Twelve spin-polarized electrons in a three-dimensional parabolic dot

N = 12 spin-polarized electrons have H = Σ½(pᵢ² + rᵢ²) + ΣV(rᵢⱼ) on ℝ³, in oscillator units, with V = 2/r for each of 66 pair distances r. This is Hooke's atom with ω = 1/4 in atomic units. E is the ground-state energy.

Bounds are rounded outwards (lower ones down, upper ones up). Gaps come from the printed numbers.

Filling shells gives 1 × 1.5 + 3 × 2.5 + 6 × 3.5 + 2 × 4.5 = 39 for V = 0, of which 37.5 is internal. Keeping fractions x of the internal kinetic energy and y of the trap leaves 37.5√(xy).

Tangent: convexity in r² gives 1/r ≥ 3/(2 × 3.35) − r²/(2 × 3.35³). Over 66 pairs that uses 12 × 2/3.35³ = 0.63838 of the trap, so E ≥ 1.5 + 37.5√0.36162 + 198/3.35, at least 83.15.

Pairs: give them 0.2 of the kinetic energy and 0.72 of the trap, as 0.4p²/12 + 0.72r²/24 + 2/r each. Its levels are certified to be at least 0.9941 in odd states. So E ≥ 1.5 + 37.5√(0.8 × 0.28) + 66 × 0.9941 ≥ 84.85. Giving them everything, as Hall and Post do, yields 82.64.

Onsager: centre a countercharge 12 on the centre of mass, ρ = 0, filling a ball of radius 3.3. Its potential is at least 18(1 − ρ²/32.67)/3.3, and its self-energy is 86.4/3.3. Spreading each electron in a ball of radius 3.3/∛12 costs at most 0.9∛12/3.3. As field energy is positive, ΣV + 0.66784 × ½Σρᵢ² ≥ 2 × (39.273 − 7.493) up to rounding, so E ≥ 1.5 + 37.5√0.33216 + 63.560, at least 86.67.

From above, average the C(10, 2) determinants of least quanta at internal frequency Ω. By relative quanta q, with 1/r in units of √(Ω/2π):
q | pairs | ⟨1/r⟩ | product
1 | 467/12 | 4/3 | 51.889
3 | 145/6 | 1 | 24.167
5 | 35/12 | 5/6 | 2.431
The sum is 78.487, so the energy is 1.5 + 18.75(Ω + 1/Ω) + 62.624√Ω, and Ω = 0.56 gives E ≤ 92.35.

Relative to the shift 92.35 − 39, the gaps are 17% for the tangent, 14% for pairs and 11% for Onsager, so 86.67 ≤ E ≤ 92.35.

For other N:
N | free | tangent point | tangent bound | radius | Onsager | Ω | upper
6 | 16 | 2.85 | 27.35 | 2.85 | 27.41 | 0.66 | 29.59
11 | 34.5 | 3.3 | 72.05 | 3.25 | 74.74 | 0.57 | 79.75
13 | 43.5 | 3.45 | 94.76 | 3.4 | 99.22 | 0.55 | 105.56
24 | 97 | 4 | 256.25 | 3.95 | 277.34 | 0.46 | 291.09